Barta bounds for the even (2,1) level of charges 5 and 2 in a plane at R = 1.5

An electron in ℝ² has H = −½Δ − 5/r_A − 2/r_B in atomic units, with A and B fixed 1.5 apart. With ξ = (r_A+r_B)/1.5 and η = (r_B−r_A)/1.5, the even (2,1) state is f(ξ)g(η), where f has 2 nodes and g has one node. We enclose its energy E without any integral.

Bounds are rounded outwards (lower ones down, upper ones up). Gaps come from the printed bounds.

For E = −(8/9)p², 2r_Ar_B(H−E) acts on fg as the sum of
X = −(ξ²−1)∂² − ξ∂ + p²(ξ²−1) − 10.5ξ and Y = −(1−η²)∂² + η∂ + p²(1−η²) − 4.5η.
X's third eigenvalue α and Y's second β grow with p and cancel at this level, so α + β ≥ 0 at some p proves E ≥ −(8/9)p². Barta's inequality, applied between the nodes, keeps them within the ranges of Xf/f and Yg/g for trial functions with the right numbers of nodes. These ratios have poles unless Xf and Yg vanish at the nodes.

From below, take p = 1.402, t = (ξ−1)/(ξ+1) in [0,1), and f = (ξ+1)^(3.245) e^(−1.402ξ)h(t). Then Xf/f has the term (2.804×3.745 − 10.5)ξ ≥ 0.00098, and the rest is −10.7215 − 8.9075t − [t(1−t)²h″ + (0.5 − 1.118t − 4.99t²)h′]/h. Put h = (t−0.0795)(t−0.4211)exp(∫v dt) with v ≈ 0.1113 − 0.0168t, which makes Xf vanish at 0.0795 and 0.4211. That makes the rest
−3.3004 + 0.0282t − 0.0314t² − 0.0200t³ + 0.0043t⁴ − 0.0003t⁵,
whose turning and end values are −3.3004 at t = 0, −3.2952 at 0.35 and −3.3196 at 1. Adding the ξ term's 0.00098, α ≥ −3.319.
Put g = (η−0.843)exp(∫v dη) with v = ℓ + (η−0.843)(−0.041), where ℓ ≈ 1.4567 has the least degree that makes Yg vanish at 0.843. Then Yg/g = 1.9656 − 4.5η − 1.9656η² − (1−η²)(2.1829 − 0.1223η + 0.0017η²) + η(1.4913 − 0.041η) − (−3.5380 − 2.9134η + 0.082η²), the last bracket coming from differentiating the factor (η−0.843). That is
3.3207 + 0.0270η + 0.0926η² − 0.1223η³ + 0.0017η⁴,
whose turning and end values are 3.5103 at η = −1, 3.3190 at −0.12, 3.3442 at 0.63 and 3.3197 at 1. So β ≥ 3.319, α + β ≥ 0, and E ≥ −(8/9)(1.402)² ≥ −1.7473. Here and below, coefficients are shown rounded, but each step and value uses the exact ones.

From above, take p = 1.39, and f = (ξ+1)^(3.27) e^(−1.39ξ)h(t). Then Xf/f has the term (2.78×3.77 − 10.5)ξ ≤ −0.0194, and the rest is −10.7256 − 9.0579t − [t(1−t)²h″ + (0.5 − 1.02t − 5.04t²)h′]/h. Put h = (t−0.082)(t−0.426)exp(∫v dt) with v ≈ 0.1447 − 0.0627t, which makes Xf vanish at 0.082 and 0.426. That makes the rest
−3.5267 + 0.4006t − 0.4167t² − 0.0637t³ + 0.0260t⁴ − 0.0039t⁵,
whose turning and end values are −3.5267 at t = 0, −3.4356 at 0.45 and −3.5843 at 1. Adding the ξ term's −0.0194, α ≤ −3.454.
Put g = (η−0.84)exp(∫v dη) with v = ℓ + (η−0.84)(−0.11), where ℓ ≈ 1.4266 has the least degree that makes Yg vanish at 0.84. Then Yg/g = 1.9321 − 4.5η − 1.9321η² − (1−η²)(2.1975 − 0.3342η + 0.0121η²) + η(1.5190 − 0.11η) − (−3.6167 − 2.8533η + 0.22η²)
= 3.3514 + 0.2065η − 0.0767η² − 0.3342η³ + 0.0121η⁴,
whose turning and end values are 3.4144 at η = −1, 3.2711 at −0.53, 3.4007 at 0.39 and 3.1590 at 1. So β ≤ 3.415, α + β ≤ −0.039, and E ≤ −(8/9)(1.39)² ≤ −1.717.

At p = 1.402, α's floor −3.319 becomes −4.37 with the node 0.0795 at 0.0695, −9.32 with the node 0.0795 at 0.0895, −9.10 with the node 0.4211 at 0.4111 and −3.98 with the node 0.4211 at 0.4311. At p = 1.402, β's floor 3.319 becomes 1.39 with the node 0.843 at 0.793, 1.54 with the node 0.843 at 0.893 and 3.272 without the coefficient −0.041. Without (ξ+1)^(3.245), Xf/f would fall like −9.098ξ and give no bound.

Tuning p, the nodes and the polynomials in the two exponents, of the listed degrees in t and η, gives these bounds on E. It starts from a fit to the finite-difference results below. The slack is how far the floors lie under α and β at the true p.
degrees | lower | upper | gap/(−E) | slack under α, β | time
2, 1 | −1.750 | −1.714 | 2.1% | 0.0004, 0.07 | 0.1 s
2, 2 | −1.745 | −1.731 | 0.80% | 0.0004, 0.03 | 0.1 s
3, 3 | −1.7424 | −1.7382 | 0.24% | 3×10⁻⁶, 0.01 | 0.1 s
3, 4 | −1.7412 | −1.7398 | 0.080% | 3×10⁻⁶, 0.004 | 0.1 s
4, 5 | −1.74083 | −1.74046 | 0.021% | <10⁻⁶, 0.002 | 0.1 s
5, 7 | −1.740650 | −1.740624 | 0.0015% | <10⁻⁶, 0.0001 | 0.1 s
6, 9 | −1.7406377 | −1.7406360 | 9.8×10⁻⁵% | <10⁻⁶, 6×10⁻⁶ | 0.2 s

Finite differences, uncertified, give E ≈ −1.74064 and α = −β ≈ −3.344, with f vanishing at t ≈ 0.080 and 0.422 and g vanishing at η ≈ 0.843.